Weighted clusters for the spin-1/2 XY model on a partly bond-decorated ruby lattice, J = (1, 1), Δ = 0

Spins 1/2 sit on the infinite ruby lattice with an extra site on each bond of one kind. Its 2D cell has twelve sites (A1 to A6, B1 to B6), and A6(0,1) is A6 shifted by (0,1) cells. Each cell's 18 bonds form two symmetry classes:
class 1, J₁ = 1: A1–B1, A1–B2, A2–B3, A2–B4, A3–B2, A3–B6, A4–B4, A4–B5, A5–B1, A5–B6, A6–B3, A6–B5 (making hexagons)
class 2, J₂ = 1: A1–A2, A1–A6(0,1), A2–A3(−1,0), A3–A4(0,1), A4–A5, A5–A6(1,0) (original bonds, making hexagons)
H = Σ J (SˣᵢSˣⱼ + SʸᵢSʸⱼ + Δ SᶻᵢSᶻⱼ) counts each bond once, with Δ = 0 and ħ = 1. Bound the ground-state energy per site, e.

Bounds are rounded outwards (lower ones down, upper ones up). Unless stated otherwise, gaps and percentages come from the printed numbers.

Let t₁, t₂ be the means of ⟨SˣSˣ + SʸSʸ⟩ over each class and z₁, z₂ those of ⟨SᶻSᶻ⟩ over each class. Then e = t₁ + 0.5 t₂. One bond splits by its total Sᶻ, with levels −0.5, 0.5, 0. Term by term, e ≥ −(3/2) × 0.5 = −0.7500.

Any state bounds e from above. These repeat a unit along the given cell vectors, perhaps with commuting or disjoint gates on top, so that interval arithmetic can evaluate them on the infinite lattice.
optimized unit | repeated by | e ≤
twelve unentangled spins | (1,0) (0,1) | −0.375 + 10⁻⁶
twelve spins with 18 commuting gates exp(−iθSᶻSᶻ), one a bond, in local axes | (1,0) (0,1) | −0.4139
two 12-site clusters | (1,0) (1,−2) | −0.4115
two 12-site clusters joined by four 4-site gates | (1,0) (1,−2) | −0.4181

For Anderson's cluster bound, spread one cell's total couplings, 12 for t₁, 6 for t₂, 0 for z₁ and 0 for z₂, over the matching terms in a cluster, to make an operator W. Averaged over its symmetry copies, ⟨W⟩ = 12e in the ground state, so e ≥ λ/12 for its lowest eigenvalue λ. The weights can be tuned, and other terms added with weights that cancel over equivalent places, since neither changes that average. These are six of 50 clusters tried with tuned weights, each the best trade-off of bound and simplicity in its size range, except V, picked as a weaker contrast:
I, A1 with its four neighbours: A1, B1, B2, A2, A6(0,1)
II, A1 with its four neighbours and two further sites: A1, B1, B2, A2, A6(0,1), A3, A5
III, B1 with its two neighbours and six further sites: B1, A1, A5, B2, B6, A2, A4, A6(1,0), A6(0,1)
IV, B1 with its two neighbours and nine further sites: B1, A1, A5, A2, A4, B4, B2, B6, A6(1,0), A6(0,1), B3, B5
V, a class-1 hexagon with its six neighbours: A1, B1, A5, B6, A3, B2, A2, A4, A2(1,0), A4(0,1), A6(1,0), A6(0,1)
VI, a hexagon with its eight neighbours: A1, A2, B4, A4, A5, B1, B2, B3, B5, B6, A3(−1,0), A3(0,−1), A6(1,0), A6(0,1)

The table has certified lower bounds on e, with the number of free weights in brackets. The gap is from a row's best bound to the best trial state's energy, relative to that energy's magnitude, 0.4181.
cluster | sites | bonds by class | equal weights | tuned weights | added pair terms | added four-site terms | gap | seconds
I | 5 | 2+2 | −0.4678 | none free | none free | none free | 12% | <0.1
II | 7 | 4+2 | −0.4856 | −0.4535 (2) | −0.4527 (4) | −0.4527 (7) | 8.3% | 0.2
III | 9 | 4+4 | −0.4528 | −0.4467 (4) | −0.4428 (14) | not run | 5.9% | 0.4
IV | 12 | 8+4 | −0.4507 | −0.4400 (8) | −0.4351 (32) | not run | 4.1% | 2
V | 12 | 6+6 | −0.4418 | none free | −0.4399 (2) | not run | 5.2% | 0.5
VI | 14 | 8+6 | −0.4462 | −0.4354 (4) | −0.4326 (12) | not run | 3.5% | 5
On VI, tuned weights close 38% of the gap from −0.4462 and added pair terms 10%.

Number the sites of VI from 1 to 14. Each row's terms share its weight evenly.
for | terms | equal weight | mean in a ground state of that W | tuned weight
t₁ | 1–6, 2–3, 3–4, 5–6 | 6 | −0.287 | 9.8
t₁ | 1–7, 2–8, 4–9, 5–10 | 6 | −0.340 | 2.2
t₂ | 1–2, 4–5 | 2 | −0.209 | 4.6
t₂ | 1–14, 2–11, 4–12, 5–13 | 4 | −0.293 | 1.4
z₁ | 1–6, 2–3, 3–4, 5–6 | 0 | −0.061 | −3.1
z₁ | 1–7, 2–8, 4–9, 5–10 | 0 | −0.095 | 3.1
z₂ | 1–2, 4–5 | 0 | −0.020 | −1.8
z₂ | 1–14, 2–11, 4–12, 5–13 | 0 | −0.055 | 1.8
Equal weights let t₁ be −0.340 on 1–7 but −0.287 on the equivalent 1–6. Tuning gives these two terms the weights 0.55 and 2.5, and both means become −0.304 in a mixture of the tuned W's lowest states. For total Sᶻ = 0, 1, 2, 3, 4, W's lowest levels are −5.2242, −5.2029, −5.1331, −4.9841, −4.5801, and no other sector goes below the least of them. With these rounded weights, interval Cholesky factorization proves W ≥ −5.2242, so e ≥ −0.4354.

That optimum still tells apart operators that the lattice makes equivalent. Added terms equalize the sets (a), (b) and (c) in turn, each the best of up to four tried, using three of the eight further free weights.
set | added terms | mean just before its turn | weight
(a) | SˣSˣ + SʸSʸ on 1–9, 2–10, 4–7, 5–8 | 0.222 | −0.1
(a) | SˣSˣ + SʸSʸ on 7–13, 8–12, 9–11, 10–14 | 0.263 | 0.1
(b) | SˣSˣ + SʸSʸ on 1–3, 2–6, 3–5, 4–6 | 0.234 | −2
(b) | SˣSˣ + SʸSʸ on 7–14, 8–11, 9–12, 10–13 | 0.250 | 2
(c) | Sᶻ₁Sᶻ₃, Sᶻ₂Sᶻ₆, Sᶻ₄Sᶻ₆, Sᶻ₃Sᶻ₅ | −0.010 | −1
(c) | Sᶻ₈Sᶻ₁₁, Sᶻ₉Sᶻ₁₂, Sᶻ₁₀Sᶻ₁₃, Sᶻ₇Sᶻ₁₄ | 0.006 | 1
The eight earlier weights are now 7.9, 4.1, 2.4, 3.6, −0.4, 0.4, 0.5, −0.5. With this rounding, W ≥ −5.1972, so e ≥ −0.4331, a gain of 0.0023. With unrounded weights, the three steps bring 36%, 24% and 40% of the gain. The table's −0.4326 comes from a separate certificate, with all twelve free weights tuned to seven decimals.

The best lower bound is the table's entry for VI with added pair terms, whose certificate isn't printed. So −0.4326 ≤ e ≤ −0.4181, which is 0.0431 to 0.0576 below the unentangled state's −0.375. Quantum Monte Carlo on 768 sites at temperature 1/40 gives an uncertified −0.4211 ± 0.0001, 79% of the way from the lower bound to the upper.
uncertified mean | optimum of cluster VI | best trial state | difference × coefficient in e
t₁ | −0.3006 | −0.2930 | 0.0076
t₂ | −0.2639 | −0.2503 | 0.0068
z₁ | −0.0652 | −0.0591 | 0.0000
z₂ | −0.0379 | −0.0368 | 0.0000
The last column adds up to 0.0144, which differs from cluster VI's gap of 0.0145 owing to rounding.

Retuning cluster IV, without added terms, at other values of Δ gives these bounds, beside its uncertified means:
Δ | e ≥ | t₁ | t₂ | z₁ | z₂
−0.6 | −0.3941 | −0.29 | −0.28 | −0.04 | −0.04
−0.4 | −0.4072 | −0.29 | −0.28 | −0.05 | −0.04
−0.2 | −0.4226 | −0.30 | −0.28 | −0.06 | −0.05
0.2 | −0.4595 | −0.30 | −0.27 | −0.08 | −0.05
0.4 | −0.4811 | −0.30 | −0.26 | −0.08 | −0.06
0.8 | −0.5310 | −0.30 | −0.24 | −0.10 | −0.07
Used as a trial state at another Δ, the original ground state has energy e + (z₁ + 0.5 z₂)(Δ), which can't be below that row's bound. Since e ≤ −0.4181, Δ = 0.8 gives z₁ + 0.5 z₂ ≥ (−0.5310 + 0.4181)/0.8 ≥ −0.142 and Δ = −0.6 gives z₁ + 0.5 z₂ ≤ (−0.3941 + 0.4181)/(−0.6) ≤ −0.040.